A ground-state bootstrap for a spin-½ chain with XIZ, ZIX, XXZ, ZXX and X terms

Each site n ∈ ℤ has a spin ½, with Pauli matrices Xₙ, Yₙ, Zₙ, and

H = Σₙ [XₙZₙ₊₂ + ZₙXₙ₊₂ − 1.5 (XₙXₙ₊₁Zₙ₊₂ + ZₙXₙ₊₁Xₙ₊₂) − 2 Xₙ].

Without a trial state, bound ⟨ZₙXₙ₊₁Xₙ₊₂⟩ and the energy per site, e, in every translation-invariant ground state.

Bounds are rounded outwards (lower ones down, upper ones up). Widths and percentages come from the printed bounds.

A ground state is stationary and no local operator A can lower its energy, so ⟨[H, A]⟩ = 0 and ⟨A†[H, A]⟩ ≥ 0. Here

[H, Xₙ] = 2i(Xₙ₋₂Yₙ + YₙXₙ₊₂ − 1.5Xₙ₋₂Xₙ₋₁Yₙ − 1.5YₙXₙ₊₁Xₙ₊₂),
[H, Yₙ] = 2i(−2Zₙ − Xₙ₋₂Xₙ + Zₙ₋₂Zₙ − XₙXₙ₊₂ + ZₙZₙ₊₂ + 1.5Xₙ₋₂Xₙ₋₁Xₙ − 1.5Zₙ₋₂Xₙ₋₁Zₙ − 1.5Xₙ₋₁ZₙZₙ₊₁ − 1.5Zₙ₋₁ZₙXₙ₊₁ + 1.5XₙXₙ₊₁Xₙ₊₂ − 1.5ZₙXₙ₊₁Zₙ₊₂),
[H, Zₙ] = 2i(2Yₙ − Zₙ₋₂Yₙ − YₙZₙ₊₂ + 1.5Zₙ₋₂Xₙ₋₁Yₙ + 1.5Xₙ₋₁YₙZₙ₊₁ + 1.5Zₙ₋₁YₙXₙ₊₁ + 1.5YₙXₙ₊₁Zₙ₊₂).

A semidefinite program over locally translation-invariant density matrices on four spins gives only ⟨ZₙXₙ₊₁Xₙ₊₂⟩ ≥ −0.708. Each line adds one equation, or the real part of one inequality, rescaled and with its strings translated to the origin. It was picked for its gain and brevity, from up to 12 violated ones tried at that step. Its value at the previous optimum and the program's new bound follow.
- A = Y₁X₂ + iZ₁X₂: ⟨8X₁ + 8Z₁ − 6X₁Z₂ − 6Z₁X₂ − 10X₁Z₃ − 16Z₁X₃ + 13X₁X₂Z₃ + 21Z₁X₂X₃ + 4X₁Z₂X₄ − 6X₁Z₂X₃X₄⟩ ≥ 8 (was −14.85), and now ⟨ZₙXₙ₊₁Xₙ₊₂⟩ ≥ −0.531.
- A = Y₁X₂: ⟨4Z₁X₂ + 3Z₁Z₂ − 3X₁X₃ + 3Z₁Z₃ + 2X₁X₂X₃ − 2X₁Y₂Y₃ − 2Z₁X₂Z₃ − 2Y₁Y₂X₄ + 2X₁X₃X₄ − 2Z₁Z₃X₄ − 3X₁X₂X₃X₄ + 3Y₁Y₂X₃X₄ + 3Z₁X₂Z₃X₄⟩ = 0 (was −1.92), and now ⟨ZₙXₙ₊₁Xₙ₊₂⟩ ≥ −0.508.
- A = 2X₂ + X₁X₂: ⟨6Z₁X₃ − 5X₁X₂Z₃ − 9Z₁X₂X₃ + 4X₁Z₂X₄ − 6X₁Z₂X₃X₄⟩ ≤ 0 (was 1.35), and now ⟨ZₙXₙ₊₁Xₙ₊₂⟩ ≥ −0.503.
- A = Y₁: ⟨4Z₁ + 4X₁X₃ − 4Z₁Z₃ − 6X₁X₂X₃ + 3X₁Z₂Z₃ + 6Z₁X₂Z₃ + 3Z₁Z₂X₃⟩ = 0 (was 0.57), and now ⟨ZₙXₙ₊₁Xₙ₊₂⟩ ≥ −0.501.

Starting afresh from e ≤ 4.464:
- A = Y₁Y₂: ⟨4X₁ − 4X₁Z₃ − 4Z₁X₃ + 3X₁X₂Z₃ + 3Z₁X₂X₃⟩ ≥ 0 (was −11.66), and now e ≤ 0.787.
- A = X₁Y₂ + 2iX₁Z₂: ⟨10X₁ + 8Z₁ − 6X₁Z₂ − 6Z₁X₂ − 17X₁Z₃ − 11Z₁X₃ + 24X₁X₂Z₃ + 13Z₁X₂X₃ + 4X₁Z₃X₄ − 6X₁X₂Z₃X₄⟩ ≥ 8 (was −15.00), and now e ≤ 0.639.
- A = Z₁Y₂ + 2iZ₁Z₂: ⟨40X₁ + 16Z₁ − 16X₁X₂ − 12X₁Z₂ − 22X₁Z₃ − 34Z₁X₃ + 35X₁X₂Z₃ + 33Z₁X₂X₃ + 8Z₁X₃X₄ − 12Z₁X₂X₃X₄⟩ ≥ 16 (was −11.64), and now e ≤ 0.423.
No short condition was found that clearly improves ⟨ZₙXₙ₊₁Xₙ₊₂⟩ ≤ 0.708.

The state may be averaged over complex conjugation and over the Pauli strings that commute with H, which settles many equations. With the remaining ones that fit the window (for single strings A within it), and the inequalities of all A on k adjacent spins, the bounds are as follows. Widths are those of e, relative to the estimate |e| ≈ 2.33209 from the trial state below.

spins | k | equations | ⟨ZₙXₙ₊₁Xₙ₊₂⟩ | e | width / |e| | time
3 | 1 | 1 | −0.736 to 1 | −3.001 to 0.440 | 148% | 0.06 s
4 | 2 | 5 | −0.348 to 0.708 | −2.384 to −0.257 | 91% | 0.1 s
5 | 3 | 22 | 0.089 to 0.568 | −2.33732 to −1.308 | 44% | 2 s
6 | 3 | 92 | 0.147 to 0.533 | −2.3373 to −1.376 | 41% | 29 s

A matrix-product state of bond dimension 32 has ⟨ZₙXₙ₊₁Xₙ₊₂⟩ = 0.4265 and proves e ≤ −2.33209. On five spins:

conditions | ⟨ZₙXₙ₊₁Xₙ₊₂⟩
equations only | −0.563 to 0.570
equations, k = 1 | −0.437 to 0.570
equations, k = 2 | −0.243 to 0.570
equations, k = 3 | 0.089 to 0.568
e ≤ −2.33209 only | 0.400 to 0.467
equations, k = 3, e ≤ −2.33209 | 0.415 to 0.450

The interval from commutators, of width 0.479, is 7.1 times wider than the one from the trial energy, of width 0.067. On five spins positivity alone gives e ≥ −2.33857, and commutators raise that to −2.33732, closing about 19% of its gap to −2.33209. Without a trial state, the best bounds are 0.147 ≤ ⟨ZₙXₙ₊₁Xₙ₊₂⟩ ≤ 0.533 and −2.3373 ≤ e ≤ −1.376. They come from the first table's row for six spins. The programs' certificates are not printed.